Casimir bounds for Ni₁₄ as a polyhedron of 8 triangles and 8 quadrilaterals

All 14 sites are Ni²⁺ (s = 1). H = Σ J Sᵢ·Sⱼ over 28 bonds (model values, cm⁻¹):
J = 12 on the path 1–2–…–13, 1–4, 1–6, 2–7, 2–9, 3–10, 4–6, 4–10, 4–14, 5–12, 6–8, 6–13, 8–10, 8–11, 8–13, 10–14, 12–14
Bound E₀, the lowest of its 4,782,969 energies, by splitting H into solvable pieces.

Bounds are rounded outwards (lower ones down, upper ones up). Gaps, the slack and its shares come from the printed numbers.

If H is a sum of pieces, E₀ is at least the sum of their lowest eigenvalues. S(A) sums the spins on the sites A, so S(A)² = Σ s(s+1) + 2Σ Sᵢ·Sⱼ. Two such spins of sizes a and b, coupled to c (written a ⊗ b → c), have S(A)·S(B) = [c(c+1) − a(a+1) − b(b+1)]/2. Images are under the 16 symmetries generated by (3 7)(4 6)(8 10)(13 14), (1 3)(5 14)(6 10)(7 9)(11 13) and (1 5)(2 12)(3 14)(7 13)(9 11).

Minimizing each bond, E₀ ≥ −28×12×1×(1 + 1) = −672. That would need S₄·S(1,3,5,6,10,14) = −6×2 = −12, below its minimum −7.

A star is a site with some of its neighbours. A linear program shares the couplings among stars:
  6 S₄·S(1,3,5,6,14) ≥ −6×1×(5 + 1) = −36 [8 images]
  12 S₂·S(1,3,7,9) ≥ −12×1×(4 + 1) = −60; likewise S₁₂·S(5,11,13,14)
Pairs in several pieces get their full J: 2×6 = 12 on 1–4, 4–6 (and pairs equivalent by symmetry). So E₀ ≥ −8×36 − 2×60 = −408. No weights do better: ⟨Sᵢ·Sⱼ⟩ = −1.25 on 1–2, 1–4; −1 on 4–6 (and images) obeys all such inequalities at this energy. But it makes S(1,4,6)² = 6 + 2×(−2×1.25 − 1) = −1, below its minimum 0.

Adding triangles:
  12 S₂·S(1,3,7,9) ≥ −12×1×(4 + 1) = −60; likewise S₁₂·S(5,11,13,14)
  6 S₄·S(1,3,5,14) ≥ −6×1×(4 + 1) = −30; likewise S₆·S(1,5,7,13), S₈·S(7,9,11,13) and S₁₀·S(3,9,11,14)
  3 S(1,4,6)² ≥ 0 [8 images]
Pairs in several pieces get their full J: 2×6 = 12 on 1–4, 4–6 (and pairs equivalent by symmetry). Subtract the squares' s(s+1) terms, 72×2 = 144. So E₀ ≥ −2×60 − 4×30 − 144 = −384. Bicliques such as S(1,3)·S(2,4) gain nothing.

S(A)², S(B)² and S(A)·S(B) commute, so mixed pieces are solvable too, bonded or not:
  −S(1,5)·S(3,4,10,14) − 2 S(1,5)² + S(3,4,10,14)² is least at 2 ⊗ 1 → 3: −2 − 2×6 + 2 = −12 [8 images]
  4 S₄·S(1,3,5,6,14) + 0.5 S(1,3,5,6,14)² is least at 1 ⊗ 4 → 3: 4×(−5) + 0.5×20 = −10 [8 images]
  12 S₂·S(1,3,7,9) ≥ −12×1×(4 + 1) = −60; likewise S₁₂·S(5,11,13,14)
Pairs in several pieces get their full J: 2×1 − 2×1 = 0 on 1–3, 1–13; 2×4 + 2×2 + 1 − 1 = 12 on 1–4; 2×2 + 4×1 − 2×4 = 0 on 1–5; 1 − 1 = 0 on 1–8; 2×4 + 2×2 = 12 on 4–6 (and pairs equivalent by symmetry). Subtract the squares' s(s+1) terms, 20×2 = 40. So E₀ ≥ −8×12 − 8×10 − 2×60 − 40 = −336.

Any state's mean energy bounds E₀ from above. A collinear state with 2, 4, 6, 8, 10, 12 down frustrates 4–6, 4–10, 6–8, 8–10 and gives −24×12 + 4×12 = −240. In a coupled state Sᵢ acts as gᵢS(A) (projection theorem), with g = 1 at first. Joining A to B adds the energy K times the product S(A)·S(B), where K = Σ J gᵢgⱼ over the bonds between them:
  Align S(1,5,7,13) to 4: g = 1/4.
  Align S(2,4,8,12) to 4: g = 1/4.
  Align S(3,9,11,14) to 4: g = 1/4.
  S(1,5,7,13) with S₆, 4 ⊗ 1 → 3: product (12 − 20 − 2)/2 = −5, K = 4×12×(1/4) = 12, energy −60; g scales by (20 − 5)/12 = 5/4 and −1/4.
  S(3,9,11,14) with S₁₀, 4 ⊗ 1 → 3: product (12 − 20 − 2)/2 = −5, K = 4×12×(1/4) = 12, energy −60; g scales by (20 − 5)/12 = 5/4 and −1/4.
  S(1,5,6,7,13) with S(3,9,10,11,14), 3 ⊗ 3 → 6: product (42 − 12 − 12)/2 = 9, K = 0, energy 0; g scales by 1/2 and 1/2.
  S(1,3,5,6,7,9,10,11,13,14) with S(2,4,8,12), 6 ⊗ 4 → 2: product (6 − 42 − 20)/2 = −28, K = 16×12×(5/32)×(1/4) + 4×12×(−1/8)×(1/4) = 6, energy −168.
So E₀ ≤ −2×60 − 168 = −288, with S = 2.

method | certified E₀ | relative gap to −307.12
28 bonds | ≥ −672.00 | 119%
+ 282 stars | ≥ −408.00 | 33%
+ 8 triangles | ≥ −384.00 | 25%
+ 13 bicliques | ≥ −384.00 | 25%
18 pieces as above | ≥ −336.00 | 9.4%
SDP, ⟨O†O⟩ ≥ 0 for O linear in the spins (13 moments, <0.1 s) | ≥ −480.01 | 56%
SDP, O quadratic (350 moments, 0.3 s) | ≥ −310.31 | 1.0%
collinear | ≤ −240.00 | 22%
coupled | ≤ −288.00 | 6.2%
matrix-product state (80 multiplets kept, S = 2, 3 s) | ≤ −307.12 | 0

Uncertified ⟨Sᵢ·Sⱼ⟩, averaged over images, in the matrix-product state (coupled state in brackets): −1.178 (−1.094) on 1–2, −1.207 (−1.172) on 1–4, 0.784 (0.875) on 4–6. The last split's slack, −307.12 + 336 = 28.88, divides among its pieces by how far their means in that state (from unrounded correlations) exceed their minima:
piece | mean | minimum | share with images
−S(1,5)·S(3,4,10,14) − 2 S(1,5)² + S(3,4,10,14)² | −9.63 | −12 | 66%
12 S₂·S(1,3,7,9) | −56.55 | −60 | 24%
4 S₄·S(1,3,5,6,14) + 0.5 S(1,3,5,6,14)² | −9.62 | −10 | 11%
Rounding makes the shares total 101%.